A particle in a polyiamond of nine triangles

·· ·· ▲A ·· ·· ··
▼B ▲C ▼D ▲E ▼F ▲G
▲H ▼I ·· ·· ·· ··

These equilateral triangles of side 1 are joined along their common edges. Bound the lowest eigenvalue λ₁ of the continuum −∇² with hard walls. How fast do the bounds converge?

Bounds are rounded outwards (lower ones down, upper ones up), and the tabulated levels μ are rounded down. Gaps and errors come from the printed numbers.

The area is 9√3/4, so Faber–Krahn gives λ₁ ≥ 4.662. Along the three lattice directions, chord lengths ℓ are at most (3, 3, 2) in C and D; (3, 2, 1) in A, B, E and I; (3, 1, 1) in F, G and H. Each chord costs at least π²/ℓ², |∇ψ|² is 2/3 of the three squared derivatives' sum, and no triangle has a smaller Σ1/ℓ² than the first, so λ₁ ≥ (2π²/3)(1/9 + 1/9 + 1/4) ≥ 3.107.

Crouzeix–Raviart functions are linear on each triangle and match only at edge midpoints. Their lowest level μ obeys μu = 16u − 4s, where s sums u over the other edges of an edge's two triangles. By Collatz–Wielandt, the largest s/u for any positive u on the 8 inner edges bounds μ from below:

edge | u | s | s/u ≤
AD | 47 | 73 + 53 = 126 | 2.681
BC | 46 | 73 + 51 = 124 | 2.696
CD | 73 | 47 + 46 + 51 + 53 = 197 | 2.699
CI | 51 | 46 + 73 + 19 = 138 | 2.706
DE | 53 | 47 + 73 + 23 = 143 | 2.699
EF | 23 | 53 + 9 = 62 | 2.696
FG | 9 | 23 | 2.556
HI | 19 | 51 | 2.685

So μ ≥ 16 − 4×46/17 = 88/17, from CI. Liu's bound 1/λ₁ ≤ 1/μ + (0.1893h)² allows for what such functions miss on triangles of side h. With h = 1 it gives λ₁ ≥ 4.366. From above, take a continuous piecewise linear ψ with these values on the lattice with h = 1/2, where dots lie on the wall:

             ·
           ·   ·
 ·   ·   ·  12   ·   ·   ·
   ·  12  19  14   6   2   ·
     ·  13   ·   ·   ·   ·   ·
   ·   5   ·
 ·   ·   ·

With Σψ² = 1079 and Σψψ′ = 1454 over neighbouring pairs, λ₁ ≤ 32(3237 − 1454)/(3237 + 1454) ≤ 12.17. On finer meshes, the same two methods give:

h | edges | μ | lower | upper | gap/upper | time
1/2 | 43 | 7.8134 | 7.302 | 12.160 | 40% | 9 ms
1/4 | 194 | 8.7769 | 8.607 | 10.006 | 14% | 20 ms
1/8 | 820 | 9.0965 | 9.0504 | 9.4753 | 4.5% | 30 ms
1/16 | 3368 | 9.20225 | 9.1904 | 9.3239 | 1.4% | 0.2 s (also bounding λ₂ to λ₅)

Given λ₂ ≥ 14.4 from the last mesh, Lehmann–Goerisch with 1317 quartic functions narrows this to 9.25552 ≤ λ₁ ≤ 9.25610.

Against λ₁ ≈ 9.2558, halving h divides the lower bound's error by 3.01, 3.16 and 3.14 in turn, and the upper bound's by 3.87, 3.42 and 3.22. The widest corners are 240°, where ψ grows as r^(3/4), so the factor should tend to 2^(3/2) = 2.83 rather than 4.